Free energy of the three-level solid-on-solid model on the square lattice

The infinite square lattice has a site at each integer (x,y). Bonds join sites that differ by (1,0) or (0,1). Each site has a height h = 0 to 2, with steps gᵢⱼ = |hᵢ − hⱼ|, and eᵢ is 1 at either wall (h = 0 or 2) and 0 between them. The Boltzmann weight has a factor (2/3)^gᵢⱼ for each bond and (2/3)^eᵢ for each site. Z sums these weights on a box of N sites with free boundaries. Bound p = lim (ln Z)/N, which is −βf per site.

Bounds are rounded outwards (lower ones down, upper ones up). Gaps and percentages come from the printed numbers, unless stated otherwise.

Give the states 0, 1, 2 independent probabilities (2/13, 9/13, 2/13) on every site. By Gibbs–Bogoliubov, p is at least any state's entropy plus its mean log weight, here 0.8305 + (176/169) ln(2/3) + (4/13) ln(2/3), so p ≥ 0.2834.

Order the sites by y, then x, and write the weight as a product of one factor W per site, which depends on that site and on a few earlier ones, its shield. Summing over the last site turns its W into a number R(shield), and so on backwards, so each site multiplies Z by between min R and max R. Moving a positive factor from some sites in one W to their translates in another leaves p unchanged, and can make R more even. Site 0 is the origin, and its shield is the first k of 1, 2, … = (−1,0), (0,−1), (1,−1), (2,−1), (3,−1), (−2,0), (4,−1), (−3,0). Shield states are listed up to reflecting the heights.

With nothing moved, only the sites that interact with site 0 matter.
W = (2/3)^(e₀ + g₀₁ + g₀₂), so R(00) = 2/3 + 4/9 + 32/243 = 302/243, R(01) = R(10) = 4/9 + 2/3 + 16/81 = 106/81, R(02) = 2×8/27 + 4/9 = 28/27, R(11) = 2×8/27 + 1 = 43/27.
Hence 28/27 ≤ e^p ≤ 43/27, and 0.036 ≤ p ≤ 0.466.

At k = 2, move factors from 1 to 0 and 2 to 0.
W = (2/3)^(e₀ + g₀₁ + g₀₂) · (7/9)^(2e₀ − e₁ − e₂), so R(00) = 0.6667 + 0.7347 + 0.1317 ≈ 1.533, R(01) = R(10) = 0.3457 + 0.8571 + 0.1536 ≈ 1.356, R(02) = 2×0.296 + 0.735 = 1.327, R(11) = 2×0.179 + 1 = 1.358.
Hence, rounding outwards, 1.327 ≤ e^p ≤ 1.534, and 0.282 ≤ p ≤ 0.428.

At k = 3, move factors from 1 to 0; 2 to 0; 3 to 0; 1,2 to 0,3 and 2,3 to 1,0.
W = (2/3)^(e₀ + g₀₁ + g₀₂) · (24/29)^(2e₀ − e₁ − e₂) · (23/24)^(e₀ − e₃) · (25/27)^(g₀₃ − g₁₂) · (70/71)^(g₀₁ − g₂₃), so R(000) = 0.667 + 0.618 + 0.110 = 1.395, R(001) = 1.364, R(002) = 1.356, R(010) = 1.393, R(011) = 1.363, R(012) = 1.360, R(020) = 1.394, R(021) = 1.370, R(022) = 0.296 + 0.721 + 0.336 = 1.353, R(100) = 1.381, R(101) = 1.392, R(102) = 1.389, R(110) = 1.357, R(111) = 1.355.
Hence, rounding outwards, 1.353 ≤ e^p ≤ 1.395, and 0.302 ≤ p ≤ 0.333.

Next, arbitrary moved factors are optimized for each side separately, the lower one by a local search. The upper bound is then the Markov entropy decomposition, which replaces the entropy per site by that of a site given its shield. Gaps are relative to Δ = p − 0.1075, the gain over uniformly random states, which is 0.205 at the midpoint of the best bounds.
k | shield states | p ≥ | p ≤ | gap/Δ | time
2 | 5 | 0.298 | 0.353 | 27% | 0.1 s
3 | 14 | 0.3096 | 0.3190 | 4.6% | 0.1 s
4 | 41 | 0.3119 | 0.3138 | 0.93% | 0.2 s
5 | 122 | 0.3120 | 0.3137 | 0.83% | 0.2 s
6 | 365 | 0.31253 | 0.31287 | 0.17% | 0.4 s
7 | 1,094 | 0.31257 | 0.31283 | 0.13% | 0.9 s
8 | 3,281 | 0.312653 | 0.312714 | 0.030% | 7 s

Adding (1,−1) at k = 3 divides the gap by 5.9, while adding (3,−1) at k = 5 removes 11% of it. The Bethe approximation, 0.31177, lies 0.43% of Δ below the best lower bound. At k = 6, the upper bound is 0.466 with nothing moved, 0.3522 with one-site factors, 0.31340 with pairs, 0.31288 with triples and 0.31287 with four-site factors, as with all factors. Leaving one site that doesn't interact with site 0 out of the k = 6 shield raises the unrounded upper bound by these shares of Δ: (1,−1) 15%, (2,−1) 2.9%, (3,−1) 0.41%, (−2,0) 0.39%.

The local distribution that attains the k = 8 upper bound has, uncertified, ⟨gᵢⱼ⟩ = 0.491 and ⟨eᵢ⟩ = 0.351, against 0.521 and 0.308 in the product state. With the weight (2/3)^(eᵢ) changed to w^(eᵢ), w = 100/153 gives p ≤ 0.305836 and w = 17/25 gives p ≤ 0.319745. As p is convex in ln w, with slope ⟨eᵢ⟩, chords to p ≥ 0.312653 prove 0.344 ≤ ⟨eᵢ⟩ ≤ 0.359, averaged over sites.